Two-sided bounds on the π ionization energies of 1-phenylpyrrole

1-Phenylpyrrole, C₁₀H₉N, has the SMILES c1ccc(-n2cccc2)cc1, whose order numbers its heavy atoms. It is held planar, with these (y, z) in Å and their images under y → −y: C1 (0, −3.19), C2 (−1.20, −2.48), C3 (−1.21, −1.09), C4 (0, −0.37), N5 (0, 1.05), C6 (1.12, 1.87), C7 (0.71, 3.18). Hydrogens lie on the outer bisectors, with C–H = 1.09 Å. Ĥ is the Coulomb Hamiltonian of 8 of its 12 valence π electrons (68 electrons in all are frozen) in 8 orbitals: π₃² π₄² π₅² π₆² of Hartree–Fock (RHF) in 6-31G, and the lowest 4 of the 5 virtual π combinations closest to the STO-3G space. Its rounded integrals define a finite-basis problem, not the continuum one. Energies are in eV, with totals counted from E(RHF) = −438.184 Eh. The Fock levels are π₃ −10.56 (21% each on C7 and C8), π₄ −9.45 (26% each on C10 and C3), π₅ −8.18 (36% each on C6 and C9), π₆ −8.08, π₇ 5.39 (25% on C4), π₈ 6.15 (26% each on C11 and C2), π₉ 8.13 (20% each on C6 and C9) and π₁₀ 9.87 (36% each on C7 and C8). Percentages are uncertified weights of orbitals on atoms and, below, of vectors in excitations i → a of the RHF determinant (only the largest are listed).

ψ is the lowest of 900 ¹A₁ states (in C₂v). Bound the vertical ionization energies I₁ ≤ I₂ ≤ …, counted within each symmetry, to ²B₁ and ²A₂ states of C₁₀H₉N⁺ in the same orbitals, with trial spaces of up to n + 1 holes and n particles (1h, 2h1p, …) and sharp floors under higher levels. Bounds are rounded outwards. Widths are taken from the printed bounds; other table entries, intermediate steps and diagnostics use unrounded values.

As exceptions, the intervals for I + ε and comparisons between bounds come from the printed numbers. In the tables, the Ritz value θ₁ is an upper bound, and so is rounded up.

A converged Temple bound fixes ψ's energy at −1.9697. Counted from there, Ritz values θ_j are upper bounds on I_j. Let W be the Gram matrix of their residuals, with W₁₁ = σ₁². Let β_m be level m + 1, rounded down after an untimed diagonalization and proved by a Cholesky factorization, so that I_(m+1) ≥ β_m. If θ_m < β_m, the eigenvalues of the m×m matrix θ_j δ_jk − W_jk/√((β_m − θ_j)(β_m − θ_k)) are lower bounds on I₁ to I_m (Lehmann; Temple for m = 1).

²B₁ has 1176 states, beginning with 90% π₆ hole, 87% π₃ hole, 58% π₄ π₅ → π₇ and 53% π₆² → π₇, and β₁ = 10.54, β₂ = 14.73 and β₃ = 14.75. The bare π₆ hole has θ = 8.082 + 1.970, and 12% of its variance is from 2h1p terms; its largest part is 13% π₄² π₆ → π₈². At 3h2p, θ₁ = 8.288, θ₂ = 10.673, W₁₁ = 4.062, W₂₂ = 4.243 and |W₁₂| = 0.3365. Temple gives I₁ ≥ 8.288 − 4.062/(10.54 − 8.288) ≈ 6.48. For m = 2 the diagonal is 8.288 − 4.062/6.442 = 7.66 and 10.673 − 4.243/4.057 = 9.63, and the coupling 0.3365/√(6.442×4.057) = 0.0658, so I₁ ≥ 7.65 and I₂ ≥ 9.62.
space | size | ms | θ₁ | σ₁ | I₁ ≥ (m = 1) | I₁ ≥ (m = 2) | I₁ ≥ (m = 3) | I₂ without β₁
1h | 2 | 3 | 10.06 | 6.06 | −65.25 | −4.31 | – | [2.27, 12.54]
2h1p | 34 | 3 | 9.68 | 5.61 | −26.57 | 0.38 | – | [3.45, 12.05]
3h2p | 206 | 4 | 8.29 | 2.02 | 6.48 | 7.65 | – | [9.62, 10.68]
4h3p | 588 | 21 | 8.24 | 1.58 | 7.15 | 7.85 | – | [9.99, 10.61]
5h4p | 970 | 110 | 8.176 | 0.332 | 8.129 | 8.158 | – | [10.517, 10.545]
6h5p | 1142 | 170 | 8.1745 | 0.207 | 8.1563 | 8.1678 | 8.1678 | [10.532, 10.544]
At 2h1p, m = 2 is 3.9 times as tight as Temple.

²A₂ has 1176 states, beginning with 89% π₅ hole, 91% π₄ hole, 50% π₅ π₆ → π₇ and 42% π₄ π₅ → π₈, and β₁ = 9.69, β₂ = 14.04 and β₃ = 14.88. The bare π₅ hole has θ = 8.183 + 1.970, and 14% of its variance is from 2h1p terms; its largest part is 14% π₄² π₅ → π₈². At 3h2p, Temple gives I₁ ≥ 8.403 − 1.975²/(9.69 − 8.403) ≈ 5.37.
space | size | ms | θ₁ | σ₁ | I₁ ≥ (m = 1) | I₁ ≥ (m = 2) | I₁ ≥ (m = 3) | I₂ without β₁
1h | 2 | 3 | 10.16 | 5.94 | – | −1.78 | – | [1.08, 11.42]
2h1p | 34 | 3 | 9.68 | 5.47 | −1733 | 0.23 | – | [2.82, 11.19]
3h2p | 206 | 4 | 8.41 | 1.98 | 5.37 | 7.71 | – | [8.97, 9.79]
4h3p | 588 | 25 | 8.35 | 1.48 | 6.71 | 7.95 | 8.00 | [9.28, 9.76]
5h4p | 970 | 110 | 8.290 | 0.317 | 8.217 | 8.272 | 8.274 | [9.681, 9.696]
6h5p | 1142 | 170 | 8.2885 | 0.188 | 8.2631 | 8.2822 | 8.2830 | [9.6872, 9.6954]
At 2h1p, m = 2 is 180 times as tight as Temple.

The best bounds, including those from β, compare with Koopmans' theorem (ε is the Fock level, as rounded) as follows, for the distinct tabulated levels enclosed to within 2 eV:
state | largest part | I | width/I | Koopmans' −ε | I + ε
1 ²B₁ | 90% π₆ hole | [8.1678, 8.1745] | 0.082% | 8.08 | [0.0878, 0.0945]
1 ²A₂ | 89% π₅ hole | [8.2830, 8.2885] | 0.066% | 8.18 | [0.1030, 0.1085]
2 ²A₂ | 91% π₄ hole | [9.69, 9.6954] | 0.056% | 9.45 | [0.2400, 0.2454]
2 ²B₁ | 87% π₃ hole | [10.54, 10.544] | 0.038% | 10.56 | [−0.020, −0.016]